The hyperfine ground state of a copper complex with 24 nuclei

A spin 1/2, S₁, has H = Σ A S₁·I (model values, MHz) with 1 × ⁶³Cu (I = 3/2, A = 40), 1 × ³⁵Cl (I = 3/2, A = 30), 8 × ³¹P (I = 1/2, A = 12), 4 × ³¹P (I = 1/2, A = 6), 2 × ¹⁴N (I = 1, A = 4), 4 × ¹H (I = 1/2, A = 3) and 4 × ¹H (I = 1/2, A = 1). Bound the lowest energy E₀.

Bounds are rounded outwards (lower ones down, upper ones up), term by term in the sums for δ. Errors come from the printed bounds.

E₀ is at least the sum of the minima of H's parts, and for spins a ≤ b a dot product lies between −a(b+1) and ab. Nucleus by nucleus, E₀ ≥ −40×(1/2)×(3/2 + 1) − 30×(1/2)×(3/2 + 1) − 8×12×(1/2)×(1/2 + 1) − 4×6×(1/2)×(1/2 + 1) − 2×4×(1/2)×(1 + 1) − 4×3×(1/2)×(1/2 + 1) − 4×1×(1/2)×(1/2 + 1) = −197.5.

Call the groups' total spins S₂ to S₈. A star of bonds has no sign problem, so by Perron–Frobenius the ground state has each at its largest size, K = 3/2 for S₂, 3/2 for S₃, 8×1/2 = 4 for S₄, 4×1/2 = 2 for S₅, 2×1 = 2 for S₆, 4×1/2 = 2 for S₇ and 4×1/2 = 2 for S₈. Lieb–Mattis gives its total spin, S = |3/2 + 3/2 + 4 + 2 + 2 + 2 + 2 − 1/2| = 29/2. The collinear state gives E₀ ≤ −(1/2)×(40×3/2 + 30×3/2 + 12×4 + 6×2 + 4×2 + 3×2 + 1×2) = −90.5, and group by group E₀ ≥ −40×(1/2)×(3/2 + 1) − 30×(1/2)×(3/2 + 1) − 12×(1/2)×(4 + 1) − 6×(1/2)×(2 + 1) − 4×(1/2)×(2 + 1) − 3×(1/2)×(2 + 1) − 1×(1/2)×(2 + 1) = −138.5.

Slice the couplings into nested layers, each with one coupling to a sum of spins S(…):
  10 S₁·S₂ ≥ −10×(1/2)×(3/2 + 1) = −12.5
  18 S₁·S(2,3) ≥ −18×(1/2)×(3 + 1) = −36
  6 S₁·S(2,3,4) ≥ −6×(1/2)×(7 + 1) = −24
  2 S₁·S(2,3,4,5) ≥ −2×(1/2)×(9 + 1) = −10
  S₁·S(2…6) ≥ −1×(1/2)×(11 + 1) = −6
  2 S₁·S(2…7) ≥ −2×(1/2)×(13 + 1) = −14
  S₁·S(2…8) ≥ −1×(1/2)×(15 + 1) = −8
So E₀ ≥ −110.5.

For spin 1/2 and A > 0 the ground state has every group up and the central spin down, mixed with single flip-flops. Its energy is −ΣAK/2 − δ, where the secular equation reads δ = Σ A²K/(2ΣAK + 2δ − A). Here 2ΣAK = 362 and A²K = 40²×3/2 = 2400, 30²×3/2 = 1350, 12²×4 = 576, 6²×2 = 72, 4²×2 = 32, 3²×2 = 18, 1²×2 = 2. The right side falls with δ, so upper and lower bounds alternate, starting from half the largest A:
  δ ≤ 20 gives δ ≥ 2400/362 + 1350/372 + 576/390 + 72/396 + 32/398 + 18/399 + 2/401 ≥ 6.62 + 3.62 + 1.47 + 0.18 + 0.08 + 0.04 + 0.004 = 12.014
  δ ≥ 12.014 gives δ ≤ 2400/346.028 + 1350/356.028 + 576/374.028 + 72/380.028 + 32/382.028 + 18/383.028 + 2/385.028 ≤ 6.94 + 3.8 + 1.54 + 0.19 + 0.09 + 0.05 + 0.006 = 12.616
  δ ≤ 12.616 gives δ ≥ 2400/347.232 + 1350/357.232 + 576/375.232 + 72/381.232 + 32/383.232 + 18/384.232 + 2/386.232 ≥ 6.911 + 3.779 + 1.535 + 0.188 + 0.083 + 0.046 + 0.005 = 12.547
  δ ≥ 12.547 gives δ ≤ 2400/347.094 + 1350/357.094 + 576/375.094 + 72/381.094 + 32/383.094 + 18/384.094 + 2/386.094 ≤ 6.915 + 3.781 + 1.536 + 0.189 + 0.084 + 0.047 + 0.006 = 12.558
So E₀ ≥ −(362/4 + 12.558) = −103.058, and E₀ ≤ −103.047.

From above, couple spins of sizes a and b to c (a ⊗ b → c), step by step. In a coupled state Sᵢ acts as gᵢS(X) (projection theorem), with g = 1 at first. Joining X to Y adds the energy G times the product S(X)·S(Y), where G = Σ A gᵢgⱼ over the bonds between them:
  Align S(2,3,4) to 7: g = 3/14 for spin 3/2 and 4/7 for spin 4.
  Align S(5,6,7,8) to 8: g = 1/4.
  S₁ with S(2,3,4), 1/2 ⊗ 7 → 13/2: product (48.75 − 0.75 − 56)/2 = −4, G = 40×(3/14) + 30×(3/14) + 12×(4/7) = 153/7, energy −612/7; g scales by (0.75 − 4)/48.75 = −1/15 and 16/15.
  S(1,2,3,4) with S(5,6,7,8), 13/2 ⊗ 8 → 29/2: product (224.75 − 48.75 − 72)/2 = 52, G = 6×(−1/15)×(1/4) + 4×(−1/15)×(1/4) + 3×(−1/15)×(1/4) + 1×(−1/15)×(1/4) = −7/30, energy −182/15.
So E₀ ≤ −612/7 − 182/15 < −99.561, with S = 29/2.

Diagonalizing 8 states certifies −103.0547 ≤ E₀ ≤ −103.0546 MHz. Measured from the upper end, and relative to the 12.5546 that it gains below the collinear state, the errors are 752% for nuclei, 282% for groups, 59% for layers, 0.027% for δ's lower bound on E₀ and 28% for the coupled state. At total Sᶻ = 29/2, ⟨Sᶻ⟩ ≈ −0.434 for S₁, 1.463 for S₂, 1.480 for S₃, 3.992 for S₄, 1.999 for S₅, 2.000 for S₆, 2.000 for S₇ and 2.000 for S₈.